Ground-state bootstrap of coupled anharmonic modes

On the whole of ℝ², with ħ = 1, H = ½(p_x² + p_y²) + V and
  V = x² + 0.1x⁴ + 0.5y² + y⁴ − 0.25x²y + 0.5x²y² + 0.25xy².
Bound the ground energy E₀ on both sides.

Bounds, including derived ones, are rounded outwards (lower ones down, upper ones up). Widths and growth factors come from the printed numbers, and keep two significant digits.

The partial derivatives of V are
  V_x = 0.4x³ + xy² − 0.5xy + 0.25y² + 2x
  V_y = x²y + 4y³ − 0.25x² + 0.5xy + y
Stationarity, ⟨[H, O]⟩ = 0, gives
  O = xp_x: ⟨p_x²⟩ = 0.4⟨x⁴⟩ + ⟨x²y²⟩ − 0.5⟨x²y⟩ + 0.25⟨xy²⟩ + 2⟨x²⟩
  O = yp_y: ⟨p_y²⟩ = ⟨x²y²⟩ + 4⟨y⁴⟩ − 0.25⟨x²y⟩ + 0.5⟨xy²⟩ + ⟨y²⟩
  O = p_x: 0.4⟨x³⟩ + ⟨xy²⟩ − 0.5⟨xy⟩ + 0.25⟨y²⟩ + 2⟨x⟩ = 0
  O = p_y: ⟨x²y⟩ + 4⟨y³⟩ − 0.25⟨x²⟩ + 0.5⟨xy⟩ + ⟨y⟩ = 0
So E₀ = ⟨ε⟩, with ε = 0.3x⁴ + 1.5x²y² + 3y⁴ − 0.625x²y + 0.625xy² + 2x² + y².

Every state has ⟨O†O⟩ ≥ 0, and the ground state also has ⟨O†[H, O]⟩ ≥ 0, as O cannot lower its energy. For O = ∂_x + W, with a polynomial W, these are ⟨P⟩ ≥ 0 and ⟨N⟩ ≥ 0, where
  P = xV_x + W² − W_x, N = ½V_xx − 2WV_x + 0.5|∇W|², and likewise in the other variables.

From below:
  O = ∂_x + 1.5x + 0.1y²: P₁ = 0.4x⁴ + x²y² + 0.01y⁴ − 0.5x²y + 0.55xy² + 4.25x² − 1.5
  O = ∂_y + 1.6y − 0.1x²: P₂ = 0.01x⁴ + x²y² + 4y⁴ − 0.57x²y + 0.5xy² + 3.56y² − 1.6
  ε − 0.5P₁ − 0.5P₂ = 0.095x⁴ + 0.5x²y² + 0.995y⁴ − 0.09x²y + 0.1xy² − 0.125x² − 0.78y² + 1.55
This equals 1.38 + vᵀGv, where the positive pivots of G's Gaussian elimination show that it is a sum of squares:
  v = (y², xy, x², x, 1), G = [0.995, 0, 0.2, 0.05, −0.39; 0, 0.1, 0, −0.045, 0; 0.2, 0, 0.095, 0, −0.1; 0.05, −0.045, 0, 0.075, 0; −0.39, 0, −0.1, 0, 0.17], pivots ≈ 1.0, 0.10, 0.055, 0.050, 0.0038
Hence E₀ ≥ 1.38.

From above:
  O = ∂_x + 1.7x: N₃ = −1.36x⁴ − 3.4x²y² + 1.7x²y − 0.85xy² − 6.2x² + 0.5y² − 0.25y + 2.445
  O = ∂_y + 2.6y: N₄ = −5.2x²y² − 20.8y⁴ + 1.3x²y − 2.6xy² + 0.5x² + 0.8y² + 0.25x + 3.88
  −ε − 0.3N₃ − 0.21N₄ − 0.02V_y = 0.108x⁴ + 0.612x²y² + 1.368y⁴ − 0.178x²y + 0.176xy² − 0.08y³ − 0.24x² − 0.01xy − 1.318y² − 0.0525x + 0.055y − 1.5483
This equals −1.89 + vᵀGv:
  v = (y², xy, x², y, x, 1), G = [1.368, 0, 0.25, −0.04, 0.07, −0.67; 0, 0.112, 0, 0.018, −0.057, −0.002; 0.25, 0, 0.108, −0.032, 0, −0.14; −0.04, 0.018, −0.032, 0.022, −0.003, 0.0275; 0.07, −0.057, 0, −0.003, 0.04, −0.02625; −0.67, −0.002, −0.14, 0.0275, −0.02625, 0.3417], pivots ≈ 1.4, 0.11, 0.062, 0.0082, 0.0036, 0.0060
Hence E₀ ≤ 1.89.

Give weight 1 to x and y and weight 2 to each momentum. Both conditions, for all O up to a total weight, and stationarity, for products of two such O, form a semidefinite program in the moments. Its least and greatest ⟨H⟩ bound E₀, and its duals are checked exactly. The width between the bounds is relative to the zero-point energy, E₀ − min V ≈ 1.58.

constraints | free moments | lower | upper | width | seconds
⟨V⟩ with position moments only | 14 | −0.0001 | none | — | 0.01
weight 2, without ⟨O†[H, O]⟩ ≥ 0 | 11 | 1.42 | none | — | 0.01
weight 2 (8 operators) | 17 | 1.42 | 1.86 | 0.28 | 0.02
weight 3 (16 operators) | 35 | 1.58095 | 1.596 | 0.0095 | 0.06
weight 4 (30 operators) | 52 | 1.5819149 | 1.581967 | 3.3×10⁻⁵ | 0.3
weight 5 (50 operators) | 85 | 1.58191782 | 1.58191791 | 5.7×10⁻⁸ | 2

Trial states give E₀ ≤ 1.5833 (Hartree product) and E₀ ≤ 1.58191783 (44 oscillator states a variable). The bootstrap's upper bound passes the first at weight 4.

With constraints left out at weight 4, each bound's distance from the opposite end of the best interval, [1.58191782, 1.58191783], grows by the factor in brackets:

restriction | lower | upper
no product of two momenta | 1.581888 (×10) | 1.58206 (×2.9)
no O above weight 2 mixes variables | 1.58103 (×300) | 1.5848 (×59)
⟨O†O⟩ only without momenta | 1.528 (×18000) | 1.598 (×330)
⟨O†O⟩ only to weight 3 | 1.58136 (×190) | 1.5848 (×59)
no O of weight 4 acts on x | 1.581871 (×16) | 1.5845 (×53)

The same constraints bound other means. The further columns are uncertified.

mean of | certified at weight 4 | a loose optimum at weight 2, without ⟨O†[H, O]⟩ ≥ 0 | Hartree product state
x | [−0.02333, −0.02331] | −0.029 | −0.024
y | [0.01869, 0.01880] | 0.016 | 0.019
x² | [0.31140, 0.31142] | 0.32 | 0.31
y² | [0.25024, 0.25033] | 0.31 | 0.25
xy | [−0.001385, −0.001378] | −0.0018 | −0.00047
x⁴ | [0.28518, 0.28524] | 0.10 | 0.28
p_x² | [0.80585, 0.80588] | 0.78 | 0.81

The covariance of x and y is in [−0.0009494, −0.0009393], so they are anticorrelated. The variance of x is at least 0.31, so the dipole sum rule makes its polarizability at least 4 × 0.31² ≥ 0.384. The harmonic approximation min V + ½Σω, with min V ≈ 0 and ω ≈ 1, 1.41, gives 1.205, which is provably too low.